Ground state of 14 particles with the Yukawa repulsion exp(−2r)/r on a prolate spheroid

14 identical classical particles lie on the spheroid ρ² + (z/3)² = 1 (ρ is the distance from the z axis). Each of the 91 pairs adds v = exp(−2r)/r, with r the straight-line distance. Enclose the lowest energy E₀ over all configurations.

Bounds, including the cost of any other n, are rounded outwards (lower ones down, upper ones up). Gaps come from the printed bounds.

The tangent in r² at r = 4.4 gives v ≥ 0.00020211 − 8.6706×10⁻⁶r² (rounded outwards). All points lie in a ball of squared radius 9, so Σ_pairs r² ≤ 1764, and E₀ ≥ 0.003. A regular 14-gon at ρ = 1 has the distances 0.445, 0.868, 1.247, 1.564, 1.802, 1.95, 2. Unrounded, they give v = 0.923, 0.203, 0.0662, 0.0280, 0.0151, 0.0104, 0.00916, so E₀ ≤ 17.6.

The best of 600 numerical descents (point group C2), with its particles grouped by place on the meridian, and with distances and energies from the unrounded positions:
particles | ρ | z | azimuths φ (°) | nearest r | Σv within
1 | 0.033 | 2.998 | 209 | 1.399 | 0
3 | 0.78 to 0.83 | 1.68 to 1.86 | 0 123 240 | 1.399 | 0.12984
3 | 0.98 to 0.99 | 0.49 to 0.61 | 58 178 307 | 1.46 to 1.49 | 0.05967
3 | 0.98 to 0.99 | −0.61 to −0.49 | 4 115 244 | 1.46 to 1.49 | 0.05967
3 | 0.78 to 0.83 | −1.86 to −1.68 | 62 182 299 | 1.399 | 0.12984
1 | 0.033 | −2.998 | 213 | 1.399 | 0
Pairs between rows add 0.91003. The total, verified and rounded up, gives E₀ ≤ 1.2891.

Let K(x, x′) = Σ_m K_m(s, s′) cos m(φ − φ′), s being the place on the meridian. If each K_m is a positive semidefinite form in a few functions of s, then Σ_ij K, with i = j included, is a sum of squares. Subtracting it and sharing the one-body terms among the pairs gives E₀ ≥ 91 min [v − 2K(x, x′) + W(x) + W(x′)] with W = −K(x, x)/13. With functions adapted to the trial configuration above, a semidefinite program picks K at sampled positions, and the minimum is then bounded rigorously on small cells that cover all positions. Its dual, the relaxed optimum, is a pair distribution that no configuration need have. The table gives its (uncertified) particle count and mean z in zones cut midway between the rows above. Gaps are relative to 14a|v′(a)| = 2.31, with a = 1.40 the median nearest distance.
functions for m = 0, 1, … | relaxed optimum | lower bound | gap | seconds
5 2 | 1.27 at 2.86, 2.54 at 1.94, 4.53 at 0.1, 1.95 at −0.29, 2.48 at −1.97, 1.23 at −2.87 | 0.679 | 26% | 5.4
7 4 1 | 1.21 at 2.92, 2.85 at 1.54, 3.33 at 0.49, 2.54 at −0.63, 2.85 at −1.53, 1.22 at −2.92 | 1.023 | 12% | 5.7
9 7 4 2 | 1 at 2.98, 2.93 at 1.73, 3.07 at 0.53, 3.09 at −0.53, 2.91 at −1.73, 1 at −2.98 | 1.2509 | 1.7% | 8.5
12 10 8 6 4 1 | 0.99 at 3, 2.99 at 1.76, 3.03 at 0.56, 3.02 at −0.56, 2.99 at −1.76, 0.98 at −3 | 1.2805 | 0.37% | 13
13 12 12 11 9 7 5 2 | 1 at 3, 2.97 at 1.77, 3.04 at 0.56, 3.03 at −0.56, 2.96 at −1.77, 1 at −3 | 1.2829 | 0.27% | 34

Most of the best kernel's gap of 0.0062 is lost in passing from sampled positions to whole cells.

The number n of particles with |z| < 3 cos(3π/16) ≈ 2.494 is 12 in the trial and 12 in the best kernel's relaxed optimum. Once n is fixed, pairs with two, one or no particles there can have separate minima. For n = 12 a new kernel gives 66 × 0.0140915 + 24 × 0.0142636 + 1 × 0.0111721 ≥ 1.2835. One more kernel is made for n = 0 to 11 together and one for n = 13 to 14 together (89 s in all), and each n takes the best bound from any kernel, the earlier ones included:
n | E, at least
0 to 9 | 1.3970
10 | 1.3528
11 | 1.3116
12 | 1.2835
13 | 1.3249
14 | 1.3680
Every ground state thus has n = 12, and any other n costs at least 0.022 more. In all, 1.2835 ≤ E₀ ≤ 1.2891, a gap of 0.24% against the tangent's 56%.